An angle-dependent inverse-square term in three dimensions

(a) In polar coordinates in three dimensions, let K = −∇² − 2/r + V(θ)/r² with V = −cos²θ − 2 cos⁴θ (ħ²/2m = 1). Decide whether K is bounded below, and if so enclose its lowest energy E₀.
(b) As in (a), with V = −cos²θ − 4 cos⁴θ.
(c) As in (a), with V = −cos²θ − 16 cos⁴θ.

Bounds are rounded outwards (lower ones down, upper ones up). Gaps and percentages come from the rounded numbers as printed.

(a) Let Λ be the lowest level of the angular operator H = L² + V. The radial problem has Λ/r², so by Hardy's inequality K is bounded below if Λ > −1/4, and not if Λ < −1/4. The ground state of H has no node, so work among functions of θ alone. The angular Laplacian is Δψ = ψ″ + ψ′ cot θ, with weight sin θ. With c = cos θ ∈ [−1, 1], V = −2c⁴ − c².

For real W(θ), integrating ‖ψ′ + Wψ‖² by parts gives H = A†A + U, with A = d/dθ + W and U = V + div W − W², where div W = W′ + W cot θ. As A†A ≥ 0, Λ ≥ inf U, and a number lies under U if the difference can be written with no negative term. With W = ac sin θ, U = (a² − 2)c⁴ + (−a² + 3a − 1)c² − a, and inf U is largest near a = 1.00. For W = c sin θ,
  div W = 3c² − 1 and W² = c² − c⁴
  U = −c⁴ + c² − 1
  U + 1 = c² − c⁴ = c²(1 − c²) ≥ 0
so Λ ≥ −1.

Take ψ = 1 + c²/2, so that ψ′ = −c sin θ. Averaging over the normalized measure, ⟨cⁿ⁺²⟩/⟨cⁿ⟩ = (n + 1)/(n + 3) and odd moments vanish, so ⟨c²⟩ = 1/3, ⟨c⁴⟩ = 1/5, ⟨c⁶⟩ = 1/7 and ⟨c⁸⟩ = 1/9. Then
  norm = ⟨c⁴/4 + c² + 1⟩ = 1/20 + 1/3 + 1 = 83/60
  kinetic = ⟨−c⁴ + c²⟩ = −1/5 + 1/3 = 2/15
  potential = ⟨−c⁸/2 − 9c⁶/4 − 3c⁴ − c²⟩ = −1/18 − 9/28 − 3/5 − 1/3 = −1651/1260
and Λ ≤ (2/15 − 1651/1260)/(83/60) = −1483/1743 < −0.8508.

So −1.0000 ≤ Λ ≤ −0.8508, a gap of 25% of Λ's distance from the Hardy limit (0.607). Numerically (uncertified) Λ ≈ −0.85664. On the same scale the lower bound misses it by 24%, and the upper by 0.96%. As Λ < −1/4, K is unbounded below: shrinking a state sends its energy to −∞.

(b) With c = cos θ ∈ [−1, 1], V = −4c⁴ − c².

With W = ac sin θ, U = (a² − 4)c⁴ + (−a² + 3a − 1)c² − a, and inf U is largest near a = 1.67. For W = (5c/3) sin θ,
  div W = 5c² − 5/3 and W² = 25c²/9 − 25c⁴/9
  U = −11c⁴/9 + 11c²/9 − 5/3
  U + 5/3 = 11c²/9 − 11c⁴/9 = (11/9)c²(1 − c²) ≥ 0
so Λ ≥ −5/3 > −1.667.

Take ψ = 1 + 4c²/5 + 3c⁴/5, so that ψ′ = (−12c³/5 − 8c/5) sin θ. Averaging over the normalized measure, ⟨cⁿ⁺²⟩/⟨cⁿ⟩ = (n + 1)/(n + 3) and odd moments vanish, so ⟨c²⟩ = 1/3, ⟨c⁴⟩ = 1/5, ⟨c⁶⟩ = 1/7, ⟨c⁸⟩ = 1/9, ⟨c¹⁰⟩ = 1/11 and ⟨c¹²⟩ = 1/13. Then
  norm = ⟨9c⁸/25 + 24c⁶/25 + 46c⁴/25 + 8c²/5 + 1⟩ = 1/25 + 24/175 + 46/125 + 8/15 + 1 = 5456/2625
  kinetic = ⟨−144c⁸/25 − 48c⁶/25 + 128c⁴/25 + 64c²/25⟩ = −16/25 − 48/175 + 128/125 + 64/75 = 2528/2625
  potential = ⟨−36c¹²/25 − 21c¹⁰/5 − 208c⁸/25 − 206c⁶/25 − 28c⁴/5 − c²⟩ = −36/325 − 21/55 − 208/225 − 206/175 − 28/25 − 1/3 = −36464/9009
and Λ ≤ (2528/2625 − 36464/9009)/(5456/2625) = −7003/4719 < −1.484.

So −1.667 ≤ Λ ≤ −1.484, a gap of 15% of Λ's distance from the Hardy limit (1.24). Numerically (uncertified) Λ ≈ −1.4868. On the same scale the lower bound misses it by 15%, and the upper by 0.23%. As Λ < −1/4, K is unbounded below: shrinking a state sends its energy to −∞.

(c) With c = cos θ ∈ [−1, 1], V = −16c⁴ − c².

With W = (bc³ + ac) sin θ, U = b²c⁸ + (2ab − b²)c⁶ + (a² − 2ab + 5b − 16)c⁴ + (−a² + 3a − 3b − 1)c² − a, and inf U is largest near a = 5.24 and b = −0.648. For W = (26c/5 − 3c³/5) sin θ,
  div W = −3c⁴ + 87c²/5 − 26/5 and W² = −9c⁸/25 + 33c⁶/5 − 832c⁴/25 + 676c²/25
  U = 9c⁸/25 − 33c⁶/5 + 357c⁴/25 − 266c²/25 − 26/5
  U + 47/6 = (c² − 2/3)²[(1 − c²)(144/25 − 9c²/25) + 3/25] + (2/25)(c² − 1/2)² ≥ 0
so Λ ≥ −47/6 > −7.834.

Take ψ = 1 + 11c⁴, so that ψ′ = −44c³ sin θ. Averaging over the normalized measure, ⟨cⁿ⁺²⟩/⟨cⁿ⟩ = (n + 1)/(n + 3) and odd moments vanish, so ⟨c²⟩ = 1/3, ⟨c⁴⟩ = 1/5, ⟨c⁶⟩ = 1/7, ⟨c⁸⟩ = 1/9, ⟨c¹⁰⟩ = 1/11 and ⟨c¹²⟩ = 1/13. Then
  norm = ⟨121c⁸ + 22c⁴ + 1⟩ = 121/9 + 22/5 + 1 = 848/45
  kinetic = ⟨−1936c⁸ + 1936c⁶⟩ = −1936/9 + 1936/7 = 3872/63
  potential = ⟨−1936c¹² − 121c¹⁰ − 352c⁸ − 22c⁶ − 16c⁴ − c²⟩ = −1936/13 − 11 − 352/9 − 22/7 − 16/5 − 1/3 = −842384/4095
and Λ ≤ (3872/63 − 842384/4095)/(848/45) = −36919/4823 < −7.654.

So −7.834 ≤ Λ ≤ −7.654, a gap of 2.4% of Λ's distance from the Hardy limit (7.46). Numerically (uncertified) Λ ≈ −7.7094. On the same scale the lower bound misses it by 1.7%, and the upper by 0.74%. As Λ < −1/4, K is unbounded below: shrinking a state sends its energy to −∞.